Contact forces on a line: energy bounds for ABCD with masses 1 : 1 : 1 : 1

Particles on a continuous line, at zero total momentum, have H = Σpᵢ²/2mᵢ − Σgᵢⱼ δ(xᵢ − xⱼ), with ħ = 1, masses m_A = 1, m_B = 1, m_C = 1 and m_D = 1, and couplings g_AB = 2, g_AC = 2, g_AD = 2, g_BC = 1, g_BD = −1 and g_CD = 1. Bound the bottom E of the spectrum of ABCD, and test its stability.

Bounds given as decimals are rounded outwards (lower ones down, upper ones up), and decimal values of ε down. Percentages come from the printed numbers.

Pairs. If the kinetic energy is shared out as Σaᵢⱼpᵢⱼ², with pᵢⱼ conjugate to xᵢ − xⱼ, each attractive pair contributes at least −g²/4a. With μ the reduced mass, the naive a = 1/(6μ) drops the pairs' overall motion, and Hall and Post's a = (mᵢ + mⱼ)/(2μΣm) does not. Their optimized version also mixes spectators' momenta into each pᵢⱼ (particles are numbered alphabetically). Percentages are gaps to the best upper bound, relative to its size.
The attractive pairs AB, AC, AD, BC and CD get a = (1/3, 1/3, 1/3, 1/3, 1/3) and E ≥ −3 − 3 − 3 − 3/4 − 3/4 = −21/2 (151%), or a = (1/2, 1/2, 1/2, 1/2, 1/2) and E ≥ −2 − 2 − 2 − 1/2 − 1/2 = −7 (67%). With p₁₂ = (p₁ − p₂)/2 + (13/86)p₃ + (9/43)p₄, p₁₃ = (p₁ − p₃)/2 + (2/19)(p₂ + p₄), p₁₄ = (p₁ − p₄)/2 + (9/43)p₂ + (13/86)p₃, p₂₃ = (p₂ − p₃)/2 − (5/102)p₁ − (5/51)p₄ and p₃₄ = (p₃ − p₄)/2 + (5/102)p₁ + (5/51)p₂, the shares can be a = (0.7174, 0.6685, 0.7174, 0.3855, 0.3855), rounded down, and E ≥ −5.581 (33%).

Orderings. Cut space into the orderings of the particles, and split each contact's g into shares y and y′ for the two orderings that meet there. In one ordering, give the particles numbers u that step up by y from left to right. Completing the squares |∂ᵢΨ + 2mᵢuᵢΨ|², with Σmu shifted to 0, absorbs those shares and leaves the energy ε = −2[Σmu² − (Σmu)²/Σm], so E ≥ min ε. One choice is y = g/2. Another is Barta's, 2mᵢuᵢ = −∂ᵢ ln ψ for ψ = exp(−Σκᵢⱼ|xᵢ − xⱼ|) with κ = μg, and then ε is ψ's local energy. Mirror images are counted together.
Here κ = 1 (AB), 1 (AC), 1 (AD), 1/2 (BC), −1/2 (BD) and 1/2 (CD).
ordering | ε for y = g/2 | 2mu from ψ | its ε
ABCD | −35/8 | −3, 1, 1, 1 | −6
ABDC | −11/8 | −3, 1, 0, 2 | −7
ACBD | −19/8 | −3, 0, 2, 1 | −7
ACDB | −19/8 | −3, 0, 2, 1 | −7
ADBC | −11/8 | −3, 1, 0, 2 | −7
ADCB | −35/8 | −3, 1, 1, 1 | −6
BACD | −59/8 | −1, −1, 1, 1 | −2
BADC | −59/8 | −1, −1, 0, 2 | −3
BCAD | −59/8 | −1, −1, 1, 1 | −2
BDAC | −35/8 | −1, −2, 1, 2 | −5
CABD | −35/8 | −2, −1, 2, 1 | −5
CBAD | −59/8 | −2, 0, 1, 1 | −3
Halving is limited by BACD, where u = (0, 1, 2, 5/2) and E ≥ −2[45/4 − (11/2)²/4] = −59/8 (76%). Barta's choice is limited by ABDC, and gives E ≥ −7 (67%).

Best shares. Maximizing min ε, with y + y′ ≥ g at each contact, is a convex problem, whose solution is rounded here. The last column compares its multipliers with the orderings' probabilities in the best one-term trial state, each rounded so that they add up to 1.
ordering | y | ε | probability
ABCD | 1.45, 0.24, 0.16 | −4.313 | 0.082 / 0.073
ABDC | 1.61, −0.5, 0.84 | −4.349 | 0.064 / 0.051
ACBD | 1.24, 0.76, −0.5 | −4.342 | 0.077 / 0.058
ACDB | 1.24, 0.76, −0.5 | −4.342 | 0.077 / 0.058
ADBC | 1.61, −0.5, 0.84 | −4.349 | 0.064 / 0.051
ADCB | 1.45, 0.24, 0.16 | −4.313 | 0.082 / 0.073
BACD | 0.55, 1, 0.28 | −4.386 | 0.105 / 0.141
BADC | 0.39, 0.8, 0.72 | −4.343 | 0.085 / 0.099
BCAD | 0.28, 1, 0.55 | −4.386 | 0.105 / 0.141
BDAC | −0.5, 1.2, 0.76 | −4.366 | 0.087 / 0.078
CABD | 0.76, 1.2, −0.5 | −4.366 | 0.087 / 0.078
CBAD | 0.72, 0.8, 0.39 | −4.343 | 0.085 / 0.099
So E ≥ −4.386, and with six decimals in y, E ≥ −4.352 (3.9%, 0.1 s).

Upper bounds. The state exp(−Σ c × gap between neighbours) is continuous if each rate c depends only on the two groups that the gap separates, and an ordering then has weight Π1/c, as does its mirror image.
Barta's ψ has c = 3 (A|BCD), 1 (B|ACD), 2 (C|ABD), 1 (D|ABC), 2 (AB|CD), 3 (AC|BD) and 2 (AD|BC), and the weighted mean of its ε gives E ≤ −89/23. Rates (2.7, 1.4, 2, 1.4, 2.3, 2.9, 2.3) give −4.131, and a sum of six such terms gives −4.188 (3.9 s).

Result. The same method bounds the fragments, whose energies are the break-up thresholds. For the whole cluster, −4.352 ≤ E ≤ −4.188. The thresholds obey E(ABC) ≥ −2.873, E(ACD) ≥ −2.873, E(ABD) ≥ −1.802 and E(BC) + E(AD) ≥ −1.250, and the rest are no lower than the last, so ABCD is stable by at least 1.3.